Stark shift of trifluoro(methoxy)methane at 40 kV/cm

Treat trifluoro(methoxy)methane (SMILES COC(F)(F)F) as a rigid rotor with principal axes a, b and c, ignoring nuclear spin. Its calculated dipole (B3LYP/def2-SVPD) is 2.49 D along the a axis and 0.4 D along the b axis. With no angular momentum about the field, a state is a function of the field's direction n = (x, y, z) in the frame (a, b, c). In GHz, with its rounded rotational constants, a coupling of 0.5034 per D·kV/cm and L = −i n×∇ on the unit sphere,

H = 5.432 L_x² + 3.044 L_y² + 3.021 L_z² − 50.1x − 8.1y.

Bound its lowest eigenvalue E, and how well 40 kV/cm orients the dipole. All claims are about this model, not about experiment.

Bounds, including derived ones and any figure marked "at least", are rounded outwards (lower ones down, upper ones up), and the field term's minimum is rounded down. Gaps and percentages come from the printed bounds.

The field term alone gives E ≥ −50.7506. To use the kinetic energy, take Barta's bound E ≥ min Hψ/ψ with ψ = exp(k·n). The linear part of this local energy is (6.065k_x − 50.1)x + (8.453k_y − 8.1)y, when k_z = 0, and the rest is −5.432(n×k)_x² − 3.044(n×k)_y² − 3.021(n×k)_z². Cancelling the linear part, with k ≈ (8.26, 0.958, 0), proves E ≥ −213, worse than before. The better choice k = (2.6, 0.37, 0) has

Hψ/ψ ≈ −34.331x − 4.9724y − 0.4136x² + 5.8124xy − 20.422y² − 21.3211z².

Add 21.322(x² + y² + z² − 1), which is zero, and complete the squares:

20.91(x + 0.139y − 0.821)² + 0.4961(y − 0.2021)² + 0.0009192z² − 35.4349.

Done in exact fractions, this gives E ≥ −35.435.

From above, k = (2.85, 0.4, 0) has |⟨n⟩| = coth 2|k| − 1/(2|k|) = 0.8262842, with |k| = 2.877933, and energy (0.8262842/2.877933)(3.0325·2.85² + 4.2265·0.4² − 50.1·2.85 − 8.1·0.4). Hence E ≤ −34.659.

For a convergent ladder, keep the spherical harmonics up to J, and within the rest replace the field term by its minimum, about −50.7506. That lowers H and leaves only shell J + 1 coupled; higher shells lie above 3.021(J + 2)(J + 3) − 50.7506. At J = 0 the coupled levels solve E = −50.1²/[3(−44.69 − E)] − 8.1²/[3(−42.30 − E)], the rest of shell 1 lies at −42.27, and the bound is the least of all these.

J | lower | Ritz (upper) | gap/|E| | time
0 | −60 | 0 | 173% | 5 ms
1 | −51 | −26 | 72% | 6 ms
2 | −38.8 | −33.1 | 16% | 5 ms
3 | −34.93 | −34.51 | 1.2% | 5 ms
4 | −34.705 | −34.685 | 0.058% | 7 ms
5 | −34.69731 | −34.69675 | 0.0016% | 10 ms
6 | −34.697142 | −34.697130 | 3.5×10⁻⁵% | 10 ms
7 | −34.697139 | −34.697138 | 2.9×10⁻⁶% | 10 ms

So the exponentials miss E by 2.1% from below and 0.11% from above, and the ladder passes them at J = 3 and J = 4. Second-order perturbation theory, −(50.1²/6.065 + 8.1²/8.453)/3 = −141, is too low by at least 100. Harmonic libration about the field, with quanta 17.51 and 17.75, gives half their sum less 50.7506, or −33.12, too high by at least 1.5. Taken alone, the dipole along a gives [−34.224, −34.223] and the dipole along b gives [−2.1910, −2.1909]; their sum is too low by at least 1.7.

E is concave in the field, and its slope against the relative field is −√(50.1² + 8.1²)⟨cos⟩, for the angle between dipole and field. At 39.6 and 40.4 kV/cm it is at least −34.27823 and −35.1165, against at most −34.69713 midway. So (−34.27823 + 34.69713)/0.01 ≤ √(50.1² + 8.1²)⟨cos⟩ ≤ (−34.69713 + 35.1165)/0.01, and for trifluoro(methoxy)methane ⟨cos⟩ lies in [0.82540, 0.82634]. The last Ritz state has ⟨n⟩ = (0.818, 0.117, 0), uncertified, for a dipole along (0.987, 0.16, 0). The next eigenvalue of this H, 6.065 above E without a field, lies in [−14.80742, −14.80741] by the last row's matrices, which is 19.8897 to 19.8898 above it.

Gaps and ratios use the printed bounds unless stated. Intermediate decimals and uncertified values are each rounded from full precision. The comparisons with E use the table's best bounds, which are tighter than the worked exponentials'.